Envelope bounds from Coulomb and oscillator tangents

(a) A particle in two dimensions has H = −∇² + V with V = 8 ln(r² + 1) − 4/(r + 1) (ħ²/2m = 1). E(n, ℓ) is the level with n radial nodes and angular momentum ℓ. Enclose E(0, 1), E(0, 4) and E(1, 0).
(b) As in (a), with V = 8 ln(r² + 2) − 4/(r + 2).

Bounds are rounded outwards (lower ones down, upper ones up). Percentage gaps come from the rounded numbers as printed.

(a) Here V′ = 16r/(r² + 1) + 4/(r + 1)², and
  (r²V′)′ = 8r/(r + 1)³ + 16r²(r² + 3)/(r² + 1)² ≥ 0
  (V′/r)′ = −4(3r + 1)/(r²(r + 1)³) − 32r/(r² + 1)² ≤ 0
So V is convex in −1/r and concave in r². It lies above each tangent A − Z/r, with levels A − Z²/(2n + 2ℓ + 1)², and below each tangent B + ω²r², with levels B + ω(4n + 2ℓ + 2).

E(0, 1). The best Coulomb contact solves r³V′ = 9/2, near r = 0.793. At r = 3/4, Z = r²V′ = 6192/1225 and A = V + rV′ = 5456/1225 + 8 ln(25/16), so E ≥ 5456/1225 + 8 ln(25/16) − (2064/1225)² > 5.18. For the oscillator r³V′ = 8 near 0.960. At r = 1, ω² = V′/(2r) = 9/2 and B = V − rV′/2 = 8 ln 2 − 13/2, so E ≤ 8 ln 2 − 13/2 + 4√(9/2) < 7.54.

E(0, 4). The best Coulomb contact solves r³V′ = 81/2, near r = 1.76. At r = 7/4, Z = r²V′ = 178752/7865 and A = V + rV′ = 90704/7865 + 8 ln(65/16), so E ≥ 90704/7865 + 8 ln(65/16) − (59584/23595)² > 16.36. For the oscillator r³V′ = 50 near 1.92. At r = 2, ω² = V′/(2r) = 77/45 and B = V − rV′/2 = 8 ln 5 − 368/45, so E ≤ 8 ln 5 − 368/45 + 10√(77/45) < 17.78.

E(1, 0). The best Coulomb contact solves r³V′ = 9/2, near r = 0.793. At r = 3/4, Z = r²V′ = 6192/1225 and A = V + rV′ = 5456/1225 + 8 ln(25/16), so E ≥ 5456/1225 + 8 ln(25/16) − (2064/1225)² > 5.18. For the oscillator r³V′ = 18 near 1.28. At r = 4/3, ω² = V′/(2r) = 7731/2450 and B = V − rV′/2 = 8 ln(25/9) − 8972/1225, so E ≤ 8 ln(25/9) − 8972/1225 + 6√(7731/2450) < 11.51.

The bounds, and their gap as a share of the state's kinetic energy, are
level | lower | upper | numerical (uncertified) | kinetic energy (uncertified) | gap
E(0, 1) | 5.18 | 7.54 | 6.948 | 4.00 | 59%
E(0, 4) | 16.36 | 17.78 | 17.170 | 6.54 | 22%
E(1, 0) | 5.18 | 11.51 | 10.292 | 4.83 | 131%

(b) Here V′ = 16r/(r² + 2) + 4/(r + 2)², and
  (r²V′)′ = 16r/(r + 2)³ + 16r²(r² + 6)/(r² + 2)² ≥ 0
  (V′/r)′ = −4(3r + 2)/(r²(r + 2)³) − 32r/(r² + 2)² ≤ 0
So V is convex in −1/r and concave in r².

E(0, 1). The best Coulomb contact solves r³V′ = 9/2, near r = 0.927. At r = 7/8, Z = r²V′ = 397586/93633 and A = V + rV′ = 324112/93633 + 8 ln(177/64), so E ≥ 324112/93633 + 8 ln(177/64) − (397586/280899)² > 9.59. For the oscillator r³V′ = 8 near 1.11. At r = 6/5, ω² = V′/(2r) = 82175/33024 and B = V − rV′/2 = 8 ln(86/25) − 13301/2752, so E ≤ 8 ln(86/25) − 13301/2752 + 4√(82175/33024) < 11.37.

E(0, 4). The best Coulomb contact solves r³V′ = 81/2, near r = 1.93. At r = 2, Z = r²V′ = 67/3 and A = V + rV′ = 61/6 + 8 ln 6, so E ≥ 61/6 + 8 ln 6 − (67/27)² > 18.34. For the oscillator r³V′ = 50 near 2.09. At r = 2, ω² = V′/(2r) = 67/48 and B = V − rV′/2 = 8 ln 6 − 79/12, so E ≤ 8 ln 6 − 79/12 + 10√(67/48) < 19.57.

E(1, 0). The best Coulomb contact solves r³V′ = 9/2, near r = 0.927. At r = 1, Z = r²V′ = 52/9 and A = V + rV′ = 40/9 + 8 ln 3, so E ≥ 40/9 + 8 ln 3 − (52/27)² = 536/729 + 8 ln 3 > 9.52. For the oscillator r³V′ = 18 near 1.44. At r = 3/2, ω² = V′/(2r) = 4976/2499 and B = V − rV′/2 = 8 ln(17/4) − 4684/833, so E ≤ 8 ln(17/4) − 4684/833 + 6√(4976/2499) < 14.42.

The bounds, and their gap as a share of the state's kinetic energy, are
level | lower | upper | numerical (uncertified) | kinetic energy (uncertified) | gap
E(0, 1) | 9.59 | 11.37 | 11.017 | 3.04 | 59%
E(0, 4) | 18.34 | 19.57 | 19.130 | 5.52 | 22%
E(1, 0) | 9.52 | 14.42 | 13.698 | 3.86 | 127%